Bazley's projection for a perturbed oscillator in three dimensions

(a) A particle in three dimensions has H = −∇² + V with V = V₀ + P, V₀ = r²/4 and P = 1/(2(r² + 4)) (ħ²/2m = 1). E₀ is its lowest energy with angular momentum ℓ = 1. Bound E₀ from below using only matrix elements of 1/P.
(b) As in (a), with V₀ = 4r².

Bounds are rounded outwards (lower ones down, upper ones up). Gaps and percentages come from the rounded numbers as printed.

(a) Writing ψ = rYf(r), with Y a spherical harmonic, makes f a radial function in 5 dimensions, with ∇²f = f″ + 4f′/r and weight r⁴.

With V₀ alone the levels are eₙ = (1/2)(4n + 5), so E₀ ≥ 5/2. As P > 0, Cauchy–Schwarz gives P ≥ Σ|φᵢ⟩(M⁻¹)ᵢⱼ⟨φⱼ| over the first few eigenfunctions, with Mᵢⱼ = (φᵢ, φⱼ/P). This leaves all other levels unmoved. Here 1/P = 2r² + 8. In units of ‖φ₀‖², integrals are averages over e^(−r²/2), with ⟨rⁿ⁺²⟩/⟨rⁿ⟩ = n + 5.

Start with φ₀ = e^(−r²/4):
  M₀₀ = ⟨8 + 2r²⟩ = 8 + 10 = 18
The lowest level moves to 5/2 + 1/18 = 23/9, which is under e₁ = 9/2 and so bounds E₀.

Add φ₁ = (1 − r²/5)e^(−r²/4), of energy 9/2 and squared norm 2/5:
  M₀₁ = ⟨8 + 2r²/5 − 2r⁴/5⟩ = 8 + 2 − 14 = −4
  M₁₁ = ⟨8 − 6r²/5 − 12r⁴/25 + 2r⁶/25⟩ = 8 − 6 − 84/5 + 126/5 = 52/5
On this span the operator is diag(e) + M⁻¹diag(‖φ‖²) = [[274/107, 1/107], [5/214, 486/107]]. Its characteristic equation 214E² − 1520E + 2489 = 0 has no root below 2.5606, which is under e₂ = 13/2 and so bounds E₀.

Add φ₂ = (1 − 2r²/5 + r⁴/35)e^(−r²/4), of energy 13/2 and squared norm 8/35:
  M₀₂ = ⟨8 − 6r²/5 − 4r⁴/7 + 2r⁶/35⟩ = 8 − 6 − 20 + 18 = 0
  M₁₂ = ⟨8 − 14r²/5 − 58r⁴/175 + 6r⁶/35 − 2r⁸/175⟩ = 8 − 14 − 58/5 + 54 − 198/5 = −16/5
  M₂₂ = ⟨8 − 22r²/5 + 24r⁴/175 + 44r⁶/175 − 48r⁸/1225 + 2r¹⁰/1225⟩ = 8 − 22 + 24/5 + 396/5 − 4752/35 + 2574/35 = 272/35
On this span the operator is diag(e) + M⁻¹diag(‖φ‖²) = [[4014/1567, 17/1567, 4/1567], [85/3134, 7128/1567, 18/1567], [35/3134, 63/3134, 10239/1567]]. Its characteristic equation 3134E³ − 42762E² + 182123E − 238605 = 0 has no root below 2.56142, which is under e₃ = 17/2 and so bounds E₀.

Upper bound. Take f = (4 + r²)φ with φ = e^(−r²/3), where the prefactor cancels the denominator of P. Averaging over the normalized φ², ⟨rⁿ⁺²⟩/⟨rⁿ⟩ = 3(n + 5)/4, so ⟨r²⟩ = 15/4, ⟨r⁴⟩ = 315/16 and ⟨r⁶⟩ = 8505/64. Then
  norm = ⟨r⁴ + 8r² + 16⟩ = 315/16 + 30 + 16 = 1051/16
  kinetic = ⟨4r⁶/9 + 8r⁴/9 + 4r²/9⟩ = 945/16 + 35/2 + 5/3 = 3755/48
  potential = ⟨r⁶/4 + 2r⁴ + 9r²/2 + 2⟩ = 8505/256 + 315/8 + 135/8 + 2 = 23417/256
and E₀ ≤ (3755/48 + 23417/256)/(1051/16) < 2.58348.

So 2.56142 ≤ E₀ ≤ 2.58348, a gap of 36% of the shift that P causes (0.0617). Numerically (uncertified) E₀ ≈ 2.561652. On the same scale the lower bounds 2.50000, 2.55555, 2.56060 and 2.56142 miss it by 100%, 9.9%, 1.7% and 0.38%, and the upper by 35%.

(b) With V₀ alone the levels are eₙ = 2(4n + 5), so E₀ ≥ 10. Here 1/P = 2r² + 8. In units of ‖φ₀‖², integrals are averages over e^(−2r²), with ⟨rⁿ⁺²⟩/⟨rⁿ⟩ = (n + 5)/4.

Start with φ₀ = e^(−r²):
  M₀₀ = ⟨8 + 2r²⟩ = 8 + 5/2 = 21/2
The lowest level moves to 10 + 2/21 = 212/21, which is under e₁ = 18 and so bounds E₀.

Add φ₁ = (1 − 4r²/5)e^(−r²), of energy 18 and squared norm 2/5:
  M₀₁ = ⟨8 − 22r²/5 − 8r⁴/5⟩ = 8 − 11/2 − 7/2 = −1
  M₁₁ = ⟨8 − 54r²/5 + 48r⁴/25 + 32r⁶/25⟩ = 8 − 27/2 + 21/5 + 63/10 = 5
On this span the operator is diag(e) + M⁻¹diag(‖φ‖²) = [[1040/103, 4/515], [2/103, 9312/515]]. Its characteristic equation 515E² − 14512E + 94024 = 0 has no root below 10.09706, which is under e₂ = 26 and so bounds E₀.

Upper bound. Take f = (4 + r²)φ with φ = e^(−7r²/6), where the prefactor cancels the denominator of P. Averaging over the normalized φ², ⟨rⁿ⁺²⟩/⟨rⁿ⟩ = 3(n + 5)/14, so ⟨r²⟩ = 15/14, ⟨r⁴⟩ = 45/28 and ⟨r⁶⟩ = 1215/392. Then
  norm = ⟨r⁴ + 8r² + 16⟩ = 45/28 + 60/7 + 16 = 733/28
  kinetic = ⟨49r⁶/9 + 308r⁴/9 + 484r²/9⟩ = 135/8 + 55 + 1210/21 = 21755/168
  potential = ⟨4r⁶ + 32r⁴ + 129r²/2 + 2⟩ = 1215/98 + 360/7 + 1935/28 + 2 = 26447/196
and E₀ ≤ (21755/168 + 26447/196)/(733/28) < 10.10093.

So 10.09706 ≤ E₀ ≤ 10.10093, a gap of 4.0% of the shift that P causes (0.0971). Numerically (uncertified) E₀ ≈ 10.097147. On the same scale the lower bounds 10.00000, 10.09523 and 10.09706 miss it by 100%, 2.0% and 0.090%, and the upper by 3.9%.